Five strictly correlated electrons in a Gaussian dot

In the continuous plane, five electrons have a density ρ ∝ exp(−r²). Pairs at distance d repel with w = 1/√(d² + 0.25). V is the least mean repulsion of any plan, a joint distribution of the 5 positions with density ρ.

Bounds on V are rounded outwards (lower ones down, upper ones up), and percentages come from the printed numbers unless stated otherwise.

A first bound uses only ∫r²ρ = 5·1 = 5. As Σ_{i<j} d² = 5Σ|r_i|² − |Σr_i|², the mean d² of the 10 pairs is at most (1/2)·5 = 2.5, and since w is falling and convex in d², V is at least 10 times w at that d²: V ≥ 6.03.

Upper bounds. The mean number N(r) within r is 1, 2, … at r = 0.472, 0.715, 0.957, 1.27. Cut ρ into 2000 thin annuli of equal weight, deal them into 400 equally likely configurations, optimize each one's angles and rotate it at random. Placing electrons at N(r) = t, 1 + t, 2 + t, … for 0 < t < 1 gives V ≤ 7.1199, the zigzag t, 2 − t, 2 + t, 4 − t, 4 + t gives 7.0707, and annealing the deal gives 7.0626 (4 s).

Lower bounds. Suppose w ≥ g = u(r) + u(r′) + Σ_{l≤L} K_l(r, r′) cos lθ at all radii and mutual angles θ, where each kernel K_l is positive semidefinite. Summed over all pairs and self-pairs, its term is a sum of squared multipole moments, which average at least those of ρ (zero for l > 0). So V ≥ 4∫ρu + ½∬ρρK₀ − ½Σ∫ρK_l(r, r). A semidefinite program finds g in 18 radial splines, and interval arithmetic checks it everywhere, lowering it slightly where needed. Gaps to the best plan are relative to its repulsion:
L | unknowns | V ≥ | gap | time | g at r = r′ = 0.83
0 | 171 | 5.9193 | 16% | 4 s | 0.577
1 | 342 | 6.9151 | 2.1% | 6 s | 0.772 + 0.240 cos θ
2 | 513 | 7.0534 | 0.13% | 7 s | 0.848 + 0.335 cos θ + 0.064 cos 2θ
3 | 684 | 7.0553 | 0.10% | 10 s | 0.857 + 0.349 cos θ + 0.073 cos 2θ + 0.003 cos 3θ
4 | 855 | no gain | 0.10% | 12 s | 0.857 + 0.350 cos θ + 0.073 cos 2θ + 0.003 cos 3θ
Terms of g under 0.0005 in size are left out.

So 7.0553 ≤ V ≤ 7.0626. What follows is uncertified. In the best plan, multipole fluctuations account for 2% of the unrounded gap (l = 0), 38% (l = 1), 3% (l = 2) and 6% (l = 3). The rest is any other l, w − g on the plan's pairs, and discretization.

The bound's derivative approximates the Kantorovich potential v = δV/δρ; a trap −v would balance the repulsion. The last three columns are averages over the best plan, for an electron at r and for the count within r:
r | N(r) | ρ | v − v(1.8) | outward force | distance to nearest neighbour | count's variance
0.2 | 0.20 | 1.5 | 2.12 | 0.65 | 0.90 | 0.16
0.36 | 0.61 | 1.4 | 1.98 | 1.1 | 0.91 | 0.24
0.49 | 1.07 | 1.3 | 1.82 | 1.5 | 0.82 | 0.06
0.61 | 1.55 | 1.1 | 1.63 | 1.6 | 0.89 | 0.25
0.72 | 2.02 | 0.95 | 1.45 | 1.7 | 0.88 | 0.40
0.83 | 2.49 | 0.80 | 1.27 | 1.6 | 0.96 | 0.37
0.95 | 2.97 | 0.65 | 1.07 | 1.6 | 1.0 | 0.18
1.1 | 3.51 | 0.47 | 0.842 | 1.5 | 1.1 | 0.30
1.2 | 3.82 | 0.38 | 0.697 | 1.4 | 1.1 | 0.32
1.5 | 4.47 | 0.17 | 0.312 | 1.2 | 1.3 | 0.25
1.8 | 4.80 | 0.062 | 0 | 0.93 | 1.6 | 0.16

How closely the rounded series for g follow w at r = r′ = 0.83:
θ | w | L = 1 | L = 2 | L = 4
15° | 1.835 | 1.004 | 1.227 | 1.260
30° | 1.517 | 0.980 | 1.170 | 1.197
45° | 1.237 | 0.942 | 1.085 | 1.102
60° | 1.032 | 0.892 | 0.984 | 0.993
75° | 0.887 | 0.834 | 0.879 | 0.882
90° | 0.784 | 0.772 | 0.784 | 0.784
105° | 0.710 | 0.710 | 0.706 | 0.705
120° | 0.657 | 0.652 | 0.649 | 0.649
150° | 0.595 | 0.564 | 0.590 | 0.590
180° | 0.577 | 0.532 | 0.577 | 0.577

Each program's dual is a relaxed pair distribution. In any plan 5 + 2⟨Σ_{i<j} cos lθ⟩ is a mean square, but these distributions need to keep it nonnegative only for l ≤ L:
l | L = 1 | L = 2 | L = 4 | plan
1 | 0.3 | 0.4 | 0.5 | 0.5
2 | −9 | 0.6 | 0.7 | 0.6
3 | 14 | −4 | 0.7 | 1.2
4 | 13 | 19 | 16 | 13
5 | −6 | −0.9 | 1.4 | 5
6 | 6 | 5 | 9 | 2.9

Some of the plan's configurations, as radii and angles from the outermost, with their repulsion before rounding:
1.2 at 0°, 1.1 at 95°, 0.92 at 269°, 0.77 at 182°, 0.14 at 19°: repulsion 7.24
1.4 at 0°, 1.2 at 105°, 0.80 at 274°, 0.67 at 187°, 0.25 at 39°: repulsion 7.16
1.7 at 0°, 0.98 at 99°, 0.93 at 265°, 0.55 at 182°, 0.33 at 5°: repulsion 6.99
1.9 at 0°, 1.1 at 111°, 0.78 at 277°, 0.53 at 190°, 0.39 at 26°: repulsion 6.89
1.7 at 0°, 1.2 at 134°, 0.72 at 214°, 0.49 at 302°, 0.45 at 64°: repulsion 7.01